The saturation field of the spin-(½, 1) Ising–Heisenberg bond-alternating chain with single-ion anisotropy

Each cell n ∈ ℤ has spins aₙ and bₙ of lengths ½ and 1 (ħ = 1), and

H = H₀ − h Sᶻ_total, with H₀ = Σₙ [aₙ·bₙ − bᶻₙaᶻₙ₊₁ + 2 (bᶻₙ)²].

Bracket h_sat, the least h at which the polarized state is a ground state.

Bounds and percentage ranges are rounded outwards (lower ends down, upper ends up), sometimes with a tiny safety margin, but values after ≈ are rounded to the nearest. Excesses come from the printed numbers.

The polarized state has ⟨H₀⟩ = 1/2 − 1/2 + 2 × 1 = 2 per cell. A magnon (one spin lowered by a step) of momentum k costs an eigenvalue of h + T, where the Hermitian matrix T has

T_aa = 0, T_bb = −2, T_ab = 0.5√2.

At every k, det(h + T) = h² − 2h − 0.5. The largest root in h is the same at every k (a flat band). Below it a magnon lowers the energy, so h_sat ≥ h₁ = (2 + √6)/2 ≈ 2.22474.

For each spin let ν = s − Sᶻ and β = S⁺/√(2s). Then, summing the quadratic form over sites, H = const + β†(h + T)β + V, with

V = Σₙ [ν(aₙ)ν(bₙ) − ν(bₙ)ν(aₙ₊₁) + (h + 2) ν(bₙ)(ν(bₙ) − 1)/2].

Magnons attract through ν(bₙ)ν(aₙ₊₁), so h₁ might not suffice.

N magnons that change H₀ by E prove h_sat ≥ −E/N. A site named twice is lowered twice. On Bloch sums of the magnon pairs a₁a₂, a₁b₂, b₁a₂ and b₁b₂ with momentum 0, H₀ changes by [[0, 0.5√2, 0.5√2, 0], [0.5√2, −2, 0, 0.5√2], [0.5√2, 0, −3, 0.5√2], [0, 0.5√2, 0.5√2, −4]], with lowest level at most −4.5757, so h_sat ≥ 2.2878, above h₁. Each row below limits the span from the first magnon to the last, in sites ordered a₁, b₁, a₂, …, which cramps the larger N.

N | greatest span | states | momentum | mean span | h_sat ≥ | above h₁?
2 | 48 | 97 | 0 | 1.9 | 2.28788 | yes
3 | 24 | 600 | 0 | 3.9 | 2.30374 | yes
4 | 12 | 644 | 0 | 5.9 | 2.31214 | yes
5 | 8 | 404 | 0 | 7.8 | 2.28029 | yes
6 | 6 | 144 | 0 | 5.7 | 1.49935 | no

The four magnons favour b₁b₂b₃b₄ (50%), b₁b₂b₃a₄ (12%) and b₁a₂b₃b₄ (12%), with the rest spread over other configurations. A matrix-product state of bond dimension 4 has ⟨H₀⟩ ≤ −0.337134 and ⟨Sᶻ⟩ ≥ 0.499999 per cell, which gives h_sat ≥ (2 + 0.337134)/(1.5 − 0.499999) ≥ 2.33713.

From above, H is the sum of the translates of

K = a₁·b₁ − bᶻ₁aᶻ₂ + 2 (bᶻ₁)² − h[(1/2) (aᶻ₁ + aᶻ₂) + bᶻ₁],

whose polarized state lies below all its states with 1, 2, 3 and 4 magnons beyond h ≈ 3.00000, 1.549, 1.136 and 0.000, so h_sat ≤ 3.00001. Longer runs of sites, and added terms that cancel between translates, give these upper bounds:

best cluster tried of each length | equal shares | best terms added | excess over 2.33713 | time
a₁b₁a₂ | 3.00001 | 2.3407 | 0.15% | 0.05 s
a₁…b₂ | 2.638 | 2.3407 | 0.15% | 0.09 s
a₁…a₃ | 2.652 | 2.33738 | 0.011% | 0.06 s
b₁…a₄ | 2.852 | 2.33718 | 0.0021% | 0.2 s
a₁…a₄ | 2.549 | 2.33715 | 0.00086% | 0.4 s

So 2.33713 ≤ h_sat ≤ 2.33715, which exceeds h₁ by 5.0 to 5.1%. The lower bound comes from the matrix-product state, and the upper from the row a₁…a₄, by separate certificates that are not printed.

With coupling g on (bᶻₙ)², and 2, 3 and 4 magnons kept within spans of only 32, 16 and 10 sites, which can understate or hide their binding:

g | h₁ | reached at | from 2 to 4 magnons | best upper bound on a₁…a₄
0.5 | 1 | every k | 1.2092 (N = 4) | 1.2534
1 | (1 + √3)/2 ≈ 1.3660 | every k | 1.5333 (N = 4) | 1.5726
3 | (3 + √11)/2 ≈ 3.1583 | every k | 3.2039 (N = 4) | 3.2183
4 | (4 + 3√2)/2 ≈ 4.1213 | every k | 4.1478 (N = 4) | 4.1564
6 | (6 + √38)/2 ≈ 6.0822 | every k | 6.0938 (N = 4) | 6.0978